Beyond T2 with three-electron density matrices: AsP at 3.4 Å, (10e, 8o)

The bond is stretched from 1.99 to 3.4 Å. H is the Coulomb Hamiltonian of 10 electrons in the 8 natural orbitals of a ¹A₁ CASSCF/cc-pVDZ solution, with 19 inner orbitals (10 a₁, 1 a₂, 4 b₁, 4 b₂) kept full. This finite model is defined by its integrals in double precision, and its lower bounds say nothing about the continuum.

Orbitals (C2v labels; main atomic weights):
1 (a₁): mainly s (σ); As 4s 51%, P 3s 46%
2 (a₁): mainly s (σ); As 4s 48%, P 3s 48%
3 (a₁): σ; P 3p 50%, As 4p 50%
4 (b₁), 5 (b₂): π; As 4p 50%, P 3p 50%
6 (b₁), 7 (b₂): π*; P 3p 50%, As 4p 50%
8 (a₁): σ*; As 4p 50%, P 3p 50%

The determinant Φ with occupations |22222000⟩ lies at −2574.5547 hartree. E is H's lowest singlet eigenvalue, in millihartree (mEh) from there, and −E will be called the correlation energy. How much of the gap that the two-electron conditions leave do the four three-electron conditions close, and which of them matter?

Energy bounds are rounded outwards (lower ones down, upper ones up). The gaps and percentages that follow come from the printed numbers, except the last sentence's shares, which are rounded to add up to 100%.

⟨H⟩ is linear in the one- and two-electron density matrices (the moments), so its minimum under conditions that every state obeys is a lower bound, here certified in interval arithmetic. The minimizing moments are called the optimum. With annihilators a, occupations n = a†a and their total N, ⟨B†B⟩ ≥ 0 for any linear combination B of monomials aa (D), a†a† (Q) or a†a (G). For aaa (T1) or a†aa (T2), the three-electron terms cancel in ⟨B†B + BB†⟩ ≥ 0. The moments are spin-invariant, and obey the sum rules ⟨X(N − 10)⟩ = ⟨XS_z⟩ = 0 for X = 1 or a†a.

Full CI (328 ¹A₁ functions) gives a state Ψ with the leading weights |22222000⟩ 0.182, |22211110⟩ 0.146, |22202200⟩ 0.113, |22220020⟩ 0.113, |22200220⟩ 0.075, |22112101⟩ 0.063. With such a weight, Φ may lie well above the Hartree–Fock determinant, which would make relative gaps look smaller. Ψ proves E ≤ −328.2262 and is numerically exact, so a lower bound's gap to that is its own slack. With two-electron moments alone:
conditions | E ≥ | gap | gap over −E | seconds
DQG | −334.35 | 6.1238 | 1.9% | 0.2
DQG+T1 | −330.79 | 2.5638 | 0.78% | 0.4
DQG+T1+T2 | −328.588 | 0.3618 | 0.11% | 2.0

T1 and T2 each ask only that a sum of two squares be positive. With three-electron moments as further unknowns, each square can be held positive alone: ⟨B†B⟩ ≥ 0 for B of type aaa (D3) and a†a†a† (Q3), which add up to T1, and a†aa (E3) and a†a†a (F3), which add up to T2. The sum rules, now also with X = a†a†aa, tie the 120 electron triples to the 45 pairs. The unknowns grow from 352 to 4,488, and the new conditions are matrices of these sizes, by spatial symmetry.
operators | a₁ | a₂ | b₁ | b₂
D3, Q3, spin 1/2 | 52 | 32 | 42 | 42
D3, Q3, spin 3/2 | 12 | 16 | 14 | 14
E3, F3, spin 1/2 | 160 | 96 | 128 | 128
E3, F3, spin 3/2 | 64 | 48 | 56 | 56

Each line below adds some of them to DQG+T1+T2. An eigenvalue is the least value of a condition's mean square over B with coefficients of norm 1, and the last column has those below −10⁻⁵ of the conditions left out, at the optimum found. That optimum is uncertified. Its three-electron moments do not enter ⟨H⟩ and need not be unique, so one violated inequality can sometimes be mended at no cost, even where the whole condition cannot.
added | E ≥ | gap over −E | share of the DQG+T1+T2 gap closed | seconds | eigenvalues
D3 and Q3 | −328.581 | 0.11% | 1.9% | 54 | E3 −0.029, F3 −0.030
E3 | −328.437 | 0.064% | 42% | 57 | Q3 −0.00071, F3 −0.0012
F3 | −328.2874 | 0.019% | 83% | 57 | D3 −0.00002, Q3 −0.00007, E3 −0.00023
E3 and F3 | −328.2719 | 0.014% | 87% | 63 | Q3 −0.00004
all four | −328.2691 | 0.013% | 88% | 71 | –

With D3 and Q3, the optimum violates F3, for example on orbitals 4, 5 [π], 6, 7 [π*] and 8 [σ*]. Take B₁ = a†₇↓a†₈↑a₄↓, B₂ = a†₇↑a†₈↑a₄↑, B₃ = a†₅↓a†₈↑a₆↓ and B₄ = a†₅↑a†₈↑a₆↑.
rounded mean of | Ψ | optimum
B₁†B₁ = n₄↓(1−n₇↓)(1−n₈↑) = n₄↓ − n₄↓n₇↓ − n₄↓n₈↑ + n₄↓n₇↓n₈↑ | 0.276 | 0.288
B₂†B₂ = n₄↑(1−n₇↑)(1−n₈↑) | 0.270 | 0.268
B₃†B₃ = (1−n₅↓)n₆↓(1−n₈↑) | 0.155 | 0.159
B₄†B₄ = (1−n₅↑)n₆↑(1−n₈↑) | 0.160 | 0.154
B₁†B₂ = −(1−n₈↑)a†₄↓a†₇↑a₇↓a₄↑ | 0.047 | 0.036
B₁†B₃ = −(1−n₈↑)a†₄↓a†₅↓a₇↓a₆↓ | 0.083 | 0.085
B₁†B₄ = −(1−n₈↑)a†₄↓a†₅↑a₇↓a₆↑ | 0.172 | 0.180
B₂†B₃ = −(1−n₈↑)a†₄↑a†₅↓a₇↑a₆↓ | 0.172 | 0.180
B₂†B₄ = −(1−n₈↑)a†₄↑a†₅↑a₇↑a₆↑ | 0.083 | 0.087
B₃†B₄ = −(1−n₈↑)a†₅↑a†₆↓a₆↑a₅↓ | 0.047 | 0.036
For B = B₁ + B₂ − B₃ − B₄, the last column gives ⟨B†B⟩ = 0.288 + 0.268 + 0.159 + 0.154 + 2×0.036 − 2×0.085 − 2×0.180 − 2×0.180 − 2×0.087 + 2×0.036 = −0.051, against 0.029 in Ψ. T2 lets this pass, because the optimum's ⟨BB†⟩ is about 0.096, which makes up for it. Imposing this 4×4 block alone gains next to nothing.

With E3, the optimum violates F3, for example on orbitals 1, 2 [mainly s (σ)], 3 [σ] and 8 [σ*]. Take B₁ = a†₈↑a†₈↓a₁↓, B₂ = a†₃↑a†₃↓a₁↓ and B₃ = a†₁↑a†₂↑a₈↑, with B₁†B₃ = 0.
rounded mean of | Ψ | optimum
B₁†B₁ = n₁↓(1−n₈↑)(1−n₈↓) = n₁↓ − n₁↓n₈↑ − n₁↓n₈↓ + n₁↓n₈↑n₈↓ | 0.62914 | 0.63021
B₂†B₂ = n₁↓(1−n₃↑)(1−n₃↓) | 0.15262 | 0.15182
B₃†B₃ = (1−n₁↑)(1−n₂↑)n₈↑ | 0.00002 | 0.00006
B₁†B₂ = n₁↓a†₃↑a†₃↓a₈↓a₈↑ | −0.30914 | −0.30857
B₂†B₃ = a†₁↓a₃↓a₃↑a†₁↑a†₂↑a₈↑ = −a†₁↑a†₁↓a†₂↑a₈↑a₃↓a₃↑ | 0.00000 | 0.00063
For B = B₁ + 2B₂ − 3B₃, the last column gives ⟨B†B⟩ = 0.63021 + 4×0.15182 + 9×0.00006 − 4×0.30857 − 12×0.00063 = −0.00381, against 0.00324 in Ψ. T2 lets this pass, because the optimum's ⟨BB†⟩ is about 6.7, which makes up for it. Imposing this 3×3 block alone gains next to nothing.

The optima can be compared with Ψ. In this selection, n with no arrow counts both spins, and S is an orbital's spin.
rounded mean of | Ψ | all four | DQG+T1+T2 | DQG
n₁ | 1.999 | 1.999 | 1.999 | 1.997
n₂ | 1.998 | 1.998 | 1.998 | 1.995
n₃ | 1.478 | 1.478 | 1.481 | 1.545
n₄, n₅ | 1.139 | 1.141 | 1.152 | 1.172
n₆, n₇ | 0.861 | 0.860 | 0.848 | 0.831
n₈ | 0.525 | 0.524 | 0.521 | 0.457
a†₆↑a†₆↓a₄↓a₄↑ | −0.347 | −0.347 | −0.349 | −0.319
a†₈↑a†₈↓a₃↓a₃↑ | −0.309 | −0.309 | −0.308 | −0.370
a†₈↑a†₈↓a₂↓a₂↑ | −0.020 | −0.020 | −0.020 | −0.028
S₄·S₅ | −0.095 | −0.095 | −0.094 | −0.120
S₄·S₇ | −0.088 | −0.086 | −0.082 | −0.182

So −328.2691 ≤ E ≤ −328.2262. The three-electron conditions divide the gap by about 0.3618/0.0429 = 8.4, for 36 times the run time. What is left is the sum of the certificate's squares in Ψ. In the one found, before rounding, F3 holds 71%, E3 holds 26% and Q3 holds 3%.